An acceptor in a spherical valence band in an exchange field

The Luttinger parameters are γ₁ = 1 and γ₂ = γ₃ = 0.3. With spin-3/2 matrices J, in effective atomic units, H = 0.875p² − 0.3(p·J)² − J_z − 1/r. Enclose E, the lowest level with F_z = L_z + J_z = 3/2 and odd parity, in the 3D continuum.

Bounds are rounded outwards (lower ones down, upper ones up), and each ε up to which W ≥ 0 is proved is rounded down. Gaps and percentages come from the printed numbers.

The bands' inverse masses are 0.4 and 1.6. At p = 0 the states J_z = 3/2, 1/2, −1/2, −3/2 have energies −1.5, −0.5, 0.5 and 1.5, so the lowest edge is E₀ = −1.5. The kinetic energy is ½p·Gp for a 12×12 matrix G, whose symmetric choice has eigenvalues −0.2 (×4), 1.3 (×6) and 2.5 (×2). The momenta commute, so 0.6iε_abc J_c can be added to G_ab for free, which makes them 0.4 (×10) and 4 (×2).

The kinetic energy is at least 0.2p², and the sector's lowest Coulomb level has n = 2, so E ≥ −1/(2·0.4·2²) − 1.5 ≥ −1.8125. From above, the trial function r e^(−λr) with nℓ, m, spin = 2p, 0, 3/2 has ⟨H⟩ = 0.38λ² − 0.5λ − 1.5, and λ = 0.66 gives E ≤ −1.6644.

To prove E ≥ ε, show that H − ε has no negative eigenvalue. For a share t of the kinetic energy, write H − ε = [t(p² + λ²)/2 − 1/r] + W. The bracket is diagonal in the Sturmians, which are Coulomb functions with the common exponent λ and ⟨1/r⟩ = 1. Its entries are tλn − 1, with n = radial nodes + ℓ + 1, so only the first few are negative. W is a sum of squares ‖Xψ‖². Projecting each Xψ on a few Sturmians can only lower it, and leaves a finite matrix (Bazley–Fox).

Now every square is projected on n ≤ N + 1 and ℓ ≤ max ℓ + 1. The upper bound is Rayleigh–Ritz's on n ≤ N, with its own λ, and both are checked in interval arithmetic.
N | max ℓ | functions | λ | t | lower | upper | gap/binding | seconds, given λ
2 | 1 | 2 | 1.1 | 0.39 | −1.743 | −1.668 | 0.37 | 0.1
3 | 2 | 4 | 1 | 0.39 | −1.718 | −1.672 | 0.22 | 0.1
4 | 3 | 10 | 1 | 0.39 | −1.7087 | −1.7005 | 0.040 | 0.1
6 | 5 | 26 | 1 | 0.39 | −1.70568 | −1.70492 | 0.0037 | 0.1
8 | 6 | 46 | 1 | 0.398 | −1.705371 | −1.705203 | 8.2e-4 | 0.1
11 | 7 | 92 | 1 | 0.398 | −1.705313 | −1.7052926 | 9.9e-5 | 0.2
15 | 8 | 148 | 1 | 0.398 | −1.7053016 | −1.7052969 | 2.3e-5 | 0.2
21 | 9 | 280 | 1 | 0.398 | −1.70529902 | −1.70529829 | 3.6e-6 | 0.4
29 | 11 | 496 | 1 | 0.398 | −1.70529849 | −1.70529833 | 7.8e-7 | 1
The binding energy obeys 0.20529833 ≤ E₀ − E ≤ 0.20529849, and relative gaps use its lower end. The earlier lower bound falls short of the best upper one by 52% (heaviest mass).

At N = 15 and ε = −1.7053016, W = ½p·(G − 0.398)p + diag(0.0063016, 1.0063016, 2.0063016, 3.0063016).

Keeping only the lowest angular momenta, at N = 15 and the same λ, with t searched afresh:
max ℓ | its weight in ψ at N = 29 (uncertified) | lower | upper
1 | 0.9260 | −1.747 | −1.672
3 | 0.0718 | −1.7066 | −1.7039
5 | 0.0021 | −1.705328 | −1.705265

At N = 15 and λ = 1, a small t leaves more Sturmians with tλn < 1, and a large t makes W ≥ 0 fail sooner:
t | 1/(tλ) | W ≥ 0 is proved up to ε = | lower
0.04 | 25.0 | −1.5200 | none found
0.1 | 10.0 | −1.5500 | −1.705344
0.2 | 5.00 | −1.6000 | −1.705322
0.39 | 2.56 | −1.6950 | −1.7053022
0.398 | 2.51 | −1.6990 | −1.7053016

The best Ritz function's moments (uncertified), with the first trial's in brackets, are ⟨1/r⟩ ≈ 0.443 (0.330), ⟨r⟩ ≈ 2.92 (3.79), ⟨p²⟩ ≈ 0.868 (0.436), ⟨J_z⟩ ≈ 1.48 (1.50) and ⟨J_z²⟩ ≈ 2.22 (2.25).

Other levels, bounded the same way:
sector | level | lower | upper | level − E ≥ | ≤
F_z = 3/2, even | 1 | −2.15790 | −2.15782 | −0.45261 | −0.45252
F_z = 1/2, even | 1 | −1.57392 | −1.57385 | 0.13137 | 0.13145
F_z = 1/2, odd | 1 | −1.62587 | −1.62586 | 0.07942 | 0.07944

The sector's lowest level of H + gJ_z is concave in g, and its slope is the mean ⟨J_z⟩. So the chords between lower bounds at ±g and E ≤ −1.70529833 enclose that mean.
g | lower at g | lower at −g | mean ≥ | ≤
0.3 | −1.26163541 | −2.15133938 | 1.4788 | 1.4869
0.03 | −1.66079690 | −1.74982258 | 1.48338 | 1.48415
0.003 | −1.70084730 | −1.70974994 | 1.48367 | 1.48387